Ground state of 6 logarithmic charges on the interval (0, 1) beside 2 fixed charges

6 classical unit charges move on the interval (0, 1), with the pair energy −ln|x − x′|. Each also has the energy U(x) = −(3/2) ln|x| − 5 ln|x − 1|, from a charge 3/2 fixed at 0 and a charge 5 fixed at 1. Find the lowest energy E₀, and how close small clusters come to it from below.

Bounds are rounded outwards (lower ones down, upper ones up). Gaps come from the printed bounds.

With the order fixed, every term is convex, so the energy lies above its tangent plane and a stationary point is that sector's minimum. Following Stieltjes, let y = Π(x − x_i). The force on x_i from the other mobile charges is y″/(2y′), and must equal U′ = −(3/2)/x − 5/(x − 1). So (x² − x)y″ + (13x − 3)y′ vanishes at all 6 zeros of y, and is a multiple of y. The leading power fixes the factor as 108.

The operator acts as x ↦ 13x − 3, x² ↦ 28x² − 8x, x³ ↦ 45x³ − 15x², x⁴ ↦ 64x⁴ − 24x³, x⁵ ↦ 85x⁵ − 35x⁴, x⁶ ↦ 108x⁶ − 48x⁵. Matching powers from the top, each coefficient is the one before times −48/23, −35/44, −8/21, −3/16, −8/95, −1/36, so y is proportional to the shifted Jacobi polynomial 14421x⁶ − 30096x⁵ + 23940x⁴ − 9120x³ + 1710x² − 144x + 4, with zeros at 0.053, 0.138, 0.253, 0.392, 0.545, 0.706.

The energy needs only symmetric functions. The discriminant Π(x_i − x_j)² is 2¹⁶·3·5⁵·11⁻⁸·13³·19⁻⁶·23⁻¹⁰, while |y(0)| = 2²·3⁻¹·11⁻¹·19⁻¹·23⁻¹ and |y(1)| = 3⁻¹·5·13·19⁻¹·23⁻¹. So
E₀ = −11 ln 2 + 6 ln 3 − 7.5 ln 5 + 5.5 ln 11 − 6.5 ln 13 + 9.5 ln 19 + 11.5 ln 23,
which lies between 47.442877 and 47.442878.

Cluster bounds, for comparison. Averaging over all subsets of m charges, E is 30/(m(m − 1)) times the mean energy of a subset in the weaker field tU, with t = (m − 1)/5. The same equation gives a subset's minimum. The last column is the gap per pair, relative to the unit coupling.
m | t | polynomial | best positions | minimum | factor | lower bound | gap
2 | 1/5 | 69x² − 48x + 4 | 0.097, 0.599 | 2.55864 | 15 | 38.379 | 60%
3 | 2/5 | 2829x³ − 2952x² + 792x − 44 | 0.075, 0.319, 0.649 | 8.59171 | 5 | 42.958 | 30%
4 | 3/5 | 32568x⁴ − 45312x³ + 20178x² − 3192x + 133 | 0.064, 0.218, 0.433, 0.676 | 18.06145 | 5/2 | 45.153 | 15%
5 | 4/5 | 191429x⁵ − 332920x⁴ + 206640x³ − 55440x² + 6120x − 204 | 0.057, 0.167, 0.32, 0.501, 0.694 | 31.00404 | 3/2 | 46.506 | 6.2%